The mixture A₂BC in a one-dimensional trap, with contact forces

Two bosons A of mass 2, one particle B of mass 2 and one particle C of mass 1 move in ℝ, each with p²/2m + ½mx² (ħ = ω = 1). A pair at distance r has V = δ(r) for AA, V = δ(r) for AB, V = −δ(r) for AC and V = δ(r) for BC. E is the ground-state energy.

Bounds, including those on the pairs' levels, are rounded outwards (lower ones down, upper ones up). The gap and percentages come from the printed numbers.

The total mass is 4 + 2 + 1 = 7. Post's identity makes H − 1/2 a sum of pair terms ½wp² + ½kr² + V, with k = mm′/7 and w = (m + m′)²/(7mm′). For gδ(r) the lowest level is η√(wk), where 2Γ(¾ − η/2)/Γ(¼ − η/2) = −γ and γ = g/(w³k)^¼.
pair | number | k | w | √(wk) | γ | η | level ≥
AA | 1 | 4/7 | 4/7 | 0.5714 | 1.750 | 1.0470 | 0.5982
AB | 2 | 4/7 | 4/7 | 0.5714 | 1.750 | 1.0470 | 0.5982
AC | 2 | 2/7 | 9/14 | 0.4286 | −1.90516 | −1.7521 | −0.7510
BC | 1 | 2/7 | 9/14 | 0.4286 | 1.9052 | 1.0706 | 0.4588
So E ≥ 0.5 + 0.5982 + 2 × 0.5982 − 2 × 0.7510 + 0.4588 = 1.2514.

The internal kinetic energy of A₂ can be reshared, since any normalized mix of pᵢ − P/N, pⱼ − P′/N′ and two species' relative momentum is conjugate to r, with P and P′ their total momenta. A share s from N bosons of total mass M gives like pairs w = 4s/M, and n unlike pairs √w = Σ√(s(N − 1)²/Mn) + √((M + M′)²/7MM′n). A gives 0.28 (was 4/7) to AA, 0.09 (was 2/7) to AB and 0.63 (was 1/7) to AC (20 ms to optimize).
pair | w, rounded down | √(wk) | γ | η | level ≥
AA | 0.28 × 1 ≥ 0.28000 | 0.4000 | 2.988 | 1.1879 | 0.4751
AB | [√(0.09 × 1/8) + √(9/28)]² ≥ 0.45294 | 0.5087 | 2.083 | 1.0950 | 0.5570
AC | [√(0.63 × 1/8) + √(25/56)]² ≥ 0.90017 | 0.50714 | −1.48004 | −1.00111 | −0.5078
BC | 9/14 ≥ 0.64285 | 0.4286 | 1.9052 | 1.0706 | 0.4588
Now E ≥ 0.5 + 0.4751 + 2 × 0.5570 − 2 × 0.5078 + 0.4588 = 1.5323.

From above take exp(−½Σar²), with a = 0.28 for AA, 0.27 for AB, 0.72 for AC and 0.069 for BC. A pair has ⟨r²⟩ = (1/2)R and ⟨δ⟩ = 1/√(πR), where R is its resistance in a network of conductances a. Modes within A have stiffness 2 × 0.28 + 1 × 0.27 + 1 × 0.72 = 1.55. Energies are rounded up.
pair | R | (1/4)a(1/m + 1/m′) | (1/4)kR | ⟨V⟩ | all such pairs
AA | 2/1.55 ≈ 1.2903 | 0.0700 | 0.1844 | 0.4967 | 0.7511
AB | (1/2)/1.55 + 1/0.6058 ≈ 1.973 | 0.0675 | 0.2819 | 0.4017 | 1.5022
AC | (1/2)/1.55 + 1/1.50118 ≈ 0.98872 | 0.2700 | 0.0707 | −0.5673 | −0.4532
BC | 1/0.46173 ≈ 2.1658 | 0.0259 | 0.1547 | 0.3834 | 0.5640
With the centre of mass, E ≤ 2.8641.

So 1.5323 ≤ E ≤ 2.8641. The gap 1.3318 is 47% of the trial state's Σ|⟨V⟩| = 2.82, and resharing closed 17% of Post's. Gaussians of the unrounded widths overshoot the reshared levels by totals of 0.2602 for AA, 0.3680 for AB, 0.4776 for AC and 0.1535 for BC, leaving 0.0725 for the trial state's extra kinetic energy and rounding. Whether E is above the free 2 stays open.

Changing only AB gives:
V for AB | A's share to AB | Post | reshared | upper
−δ(r) | 0.51 | −1.613 | −1.281 | 0.739
0.5δ(r) | 0.057 | 1.035 | 1.340 | 2.442
2δ(r) | 0.15 | 1.454 | 1.709 | 3.607